The best order of 7 unequal ions in a quartic well

7 classical particles move on the x axis: 3 of kind A (charge q = 1, trap energy 0.25x⁴), 3 of kind B (charge q = 3, trap energy 0.75x⁴) and 1 of kind C (charge q = 4, trap energy x⁴). A pair at distance r adds qq′/r. Find the order in the ground state, and enclose its energy E₀.

Bounds, including the cost of other orders, are rounded outwards (lower ones down, upper ones up), and the closest rival's energy down and its slack up. Percentages come from the printed bounds.

In a fixed order each pair energy is convex in x′ − x, so it lies above its tangent at trial positions, a constant force qq′/r². The particles then decouple. With G the net force on one from the others, minimizing qx⁴/4 − Gx gives E ≥ E_trial − Σ [qx⁴/4 − Gx + ¾(G⁴/q)^(1/3)] for that whole order. Take ABBABCA at −2.168, −1.544, −0.732, −0.108, 0.524, 1.444, 2.151. For each later particle, a row gives the distance, the pair energy and the force on that particle.
A₁ | 0.624, 4.80769, 7.705 | 1.436, 2.08914, 1.455 | 2.06, 0.48544, 0.236 | 2.692, 1.11441, 0.414 | 3.612, 1.10742, 0.307 | 4.319, 0.23154, 0.054
B₂ | 0.812, 11.08374, 13.65 | 1.436, 2.08914, 1.455 | 2.068, 4.35203, 2.104 | 2.988, 4.01606, 1.344 | 3.695, 0.81191, 0.22
B₃ | 0.624, 4.80769, 7.705 | 1.256, 7.16561, 5.705 | 2.176, 5.51471, 2.534 | 2.883, 1.04058, 0.361
A₄ | 0.632, 4.74684, 7.511 | 1.552, 2.57732, 1.661 | 2.259, 0.44267, 0.196
B₅ | 0.92, 13.04348, 14.178 | 1.627, 1.84388, 1.133
C₆ | 0.707, 5.65771, 8.002
particle | G | qx³ | slack
A₁ | −10.171 | −10.19 | 1.3×10⁻⁵
B₂ | −11.068 | −11.042 | 1.5×10⁻⁵
B₃ | −1.2 | −1.177 | 5.6×10⁻⁵
A₄ | 0.028 | −0.001 | 0.0094
B₅ | 0.423 | 0.432 | 1.5×10⁻⁵
C₆ | 12.022 | 12.044 | 9.5×10⁻⁶
A₇ | 9.966 | 9.952 | 6.8×10⁻⁶
The rows' pair energies sum to 9.83564 + 22.35288 + 18.52859 + 7.76683 + 14.88736 + 5.65771, and the trap adds 19.75691. The minimum for ABBABCA is therefore in [98.7764, 98.7860].

trial for ABBABCA | lower | upper | gap/E₀
equal spacing 0.7 from −2.2, matched to the equilibrium | 60 | 101 | 42%
equilibrium rounded to 0.1 | 97.7 | 99.1 | 1.4%
equilibrium rounded to 0.01 | 98.738 | 98.788 | 0.051%
equilibrium rounded to 0.001 | 98.7764 | 98.7860 | 0.0097%

The closest rival, ABBBACA, taken at −2.168, −1.545, −0.728, 0.143, 0.767, 1.443, 2.149, has the unbalanced forces −0.0243, 0.0261, −0.0264, 0.0241, −0.0038, 0.0068, 0.0056, so it can't go below its energy less its slack, 98.8622 − 0.0013 = 98.8609. Certifying all 70 orders (up to reflection) at their equilibria, in interval arithmetic, took 0.1 s. The table has the lowest 14 and the highest two.
rank | order | spacings | E, at least
1 | ABBABCA | 0.62, 0.81, 0.62, 0.63, 0.92, 0.71 | 98.78589
2 | ABBBACA | 0.62, 0.82, 0.87, 0.62, 0.68, 0.71 | 98.8622
3 | ABABBCA | 0.62, 0.58, 0.60, 0.88, 0.93, 0.71 | 99.010
4 | ABBACBA | 0.63, 0.82, 0.64, 0.72, 0.91, 0.63 | 99.021
5 | ACABABB | 0.70, 0.67, 0.61, 0.62, 0.61, 0.81 | 99.052
6 | ACBAABB | 0.70, 0.91, 0.61, 0.40, 0.59, 0.80 | 99.122
7 | AABBBCA | 0.41, 0.57, 0.84, 0.89, 0.93, 0.71 | 99.139
8 | AACBBBA | 0.42, 0.65, 0.96, 0.89, 0.82, 0.63 | 99.145
9 | ABBAACB | 0.62, 0.81, 0.61, 0.41, 0.68, 0.90 | 99.174
10 | ACAABBB | 0.70, 0.65, 0.40, 0.61, 0.84, 0.81 | 99.175
11 | ACBABAB | 0.71, 0.91, 0.63, 0.62, 0.58, 0.58 | 99.198
12 | ABBABAC | 0.62, 0.81, 0.62, 0.62, 0.60, 0.66 | 99.224
13 | ABBAABC | 0.62, 0.80, 0.60, 0.40, 0.60, 0.90 | 99.227
14 | AACABBB | 0.41, 0.65, 0.69, 0.63, 0.85, 0.82 | 99.252
69 | BAACBAB | 0.57, 0.38, 0.66, 0.96, 0.59, 0.58 | 100.25
70 | BAAACBB | 0.56, 0.37, 0.38, 0.67, 0.94, 0.81 | 100.34
The first equilibrium's energy is at most 98.78590. So 98.78589 ≤ E₀ ≤ 98.78590, and the ground state is ABBABCA. Any inequivalent order costs at least 0.076 more, about 0.077% of E₀.